Shooting with a truncated series for a Coulomb-plus-quadratic potential in two dimensions

(a) A particle in two dimensions has H = −∇² + V with V = r²/20 − 2/r (ħ²/2m = 1). E₀ is its lowest energy. Enclose E₀ with a few terms of a Taylor series.
(b) As in (a), with V = r²/2 − 2/r.
(c) As in (a), with V = r² − 2/r.

(a) The ground state has no node, so work among radial states. Here ∇²ψ = ψ″ + ψ′/r, with weight r.

Solve (H − E)Pφ = 0 by a series P = Σcₙrⁿ with c₀ = 1, and cut it off, leaving (H − E)Pφ = Rφ. If P > 0 and R ≥ 0, Barta's inequality gives E₀ ≥ E. If R ≤ 0 up to a first zero of P, then Pφ cut off there is a trial state, and E₀ ≤ E.

With E = −4 and φ = e^(−2r), n²cₙ = (4n − 4)cₙ₋₁ + (1/20)cₙ₋₄. So c₁ = 0 and c₂ = 0/4 = 0. Stopping there,
  P = 1 > 0
  R = r²/20 ≥ 0
so E₀ ≥ −4.

With E = −39/10 and φ = e^(−2r), n²cₙ = (4n − 4)cₙ₋₁ − (1/10)cₙ₋₂ + (1/20)cₙ₋₄. So c₁ = 0 and c₂ = (−1/10)/4 = −1/40. Stopping there,
  P(8) = 1 − 8/5 < 0
  −R = r⁴/800 − 21r²/400 + r/5 = r(r − 4)²(r/800 + 1/100) + 3r²/400 + r/25 ≥ 0 up to r = 8
so E₀ ≤ −39/10 = −3.9.

So −4.000 ≤ E₀ ≤ −3.900, a gap of 2.5% of the kinetic energy (4.04). Numerically (uncertified) E₀ ≈ −3.9814. On the same scale the lower bound misses it by 0.46%, and the upper by 2.0%.

(b) With E = −4 and φ = e^(−2r), n²cₙ = (4n − 4)cₙ₋₁ + (1/2)cₙ₋₄. So c₁ = 0 and c₂ = 0/4 = 0. Stopping there,
  P = 1 > 0
  R = r²/2 ≥ 0
so E₀ ≥ −4.

With E = −39/10 and φ = e^(−2r), n²cₙ = (4n − 4)cₙ₋₁ − (1/10)cₙ₋₂ + (1/2)cₙ₋₄. So c₁ = 0, c₂ = (−1/10)/4 = −1/40, c₃ = (−1/5)/9 = −1/45 and c₄ = (−4/15 + 1/400 + 1/2)/16 = 283/19200. Stopping there,
  P = 283r⁴/19200 − r³/45 − r²/40 + 1 = (r − 3)²(283r²/19200 + 1907r/28800 + 1/9) + 7403r²/57600 + 679r/9600 > 0
  R = 283r⁶/38400 − r⁵/90 − 2683r⁴/192000 + 857r³/3600 = r³(r − 3)²(283r/38400 + 857/32400) + 3451r⁵/518400 + 67739r⁴/864000 ≥ 0
so E₀ ≥ −39/10 = −3.9.

With E = −19/5 and φ = e^(−2r), n²cₙ = (4n − 4)cₙ₋₁ − (1/5)cₙ₋₂ + (1/2)cₙ₋₄. So c₁ = 0, c₂ = (−1/5)/4 = −1/20 and c₃ = (−2/5)/9 = −2/45. Stopping there,
  P(3) = 1 − 9/20 − 6/5 < 0
  −R = r⁵/45 + r⁴/40 − 2r³/225 + 7r²/300 = (4/4725)r²(r − 21/4)² + r⁵/45 + 913r⁴/37800 ≥ 0 up to r = 3
so E₀ ≤ −19/5 = −3.8.

So −3.900 ≤ E₀ ≤ −3.800, a gap of 2.3% of the kinetic energy (4.31). Numerically (uncertified) E₀ ≈ −3.8268. On the same scale the lower bounds −4.000 and −3.900 miss it by 4.0% and 1.7%, and the upper by 0.62%.

(c) With E = −4 and φ = e^(−2r), n²cₙ = (4n − 4)cₙ₋₁ + cₙ₋₄. So c₁ = 0 and c₂ = 0/4 = 0. Stopping there,
  P = 1 > 0
  R = r² ≥ 0
so E₀ ≥ −4.

With E = −15/4 and φ = e^(−2r), n²cₙ = (4n − 4)cₙ₋₁ − (1/4)cₙ₋₂ + cₙ₋₄. So c₁ = 0, c₂ = (−1/4)/4 = −1/16, c₃ = (−1/2)/9 = −1/18 and c₄ = (−2/3 + 1/64 + 1)/16 = 67/3072. Stopping there,
  P = 67r⁴/3072 − r³/18 − r²/16 + 1 = (r − 3)²(67r²/3072 + 2r/27 + 1/9) + 17r³/13824 + 229r²/3072 > 0
  R = 67r⁶/3072 − r⁵/18 − 835r⁴/12288 + 209r³/576 = r³(r − 5/2)²(67r/3072 + 493/9216) + 1165r⁴/18432 + 1051r³/36864 ≥ 0
so E₀ ≥ −15/4 = −3.75.

With E = −18/5 and φ = e^(−2r), n²cₙ = (4n − 4)cₙ₋₁ − (2/5)cₙ₋₂ + cₙ₋₄. So c₁ = 0, c₂ = (−2/5)/4 = −1/10 and c₃ = (−4/5)/9 = −4/45. Stopping there,
  P(2) = 1 − 2/5 − 32/45 < 0
  −R = 4r⁵/45 + r⁴/10 − 8r³/225 + 2r²/75 = (8/675)r²(r − 3/2)² + 4r⁵/45 + 119r⁴/1350 ≥ 0 up to r = 2
so E₀ ≤ −18/5 = −3.6.

So −3.750 ≤ E₀ ≤ −3.600, a gap of 3.3% of the kinetic energy (4.56). Numerically (uncertified) E₀ ≈ −3.6724. On the same scale the lower bounds −4.000 and −3.750 miss it by 7.2% and 1.7%, and the upper by 1.6%.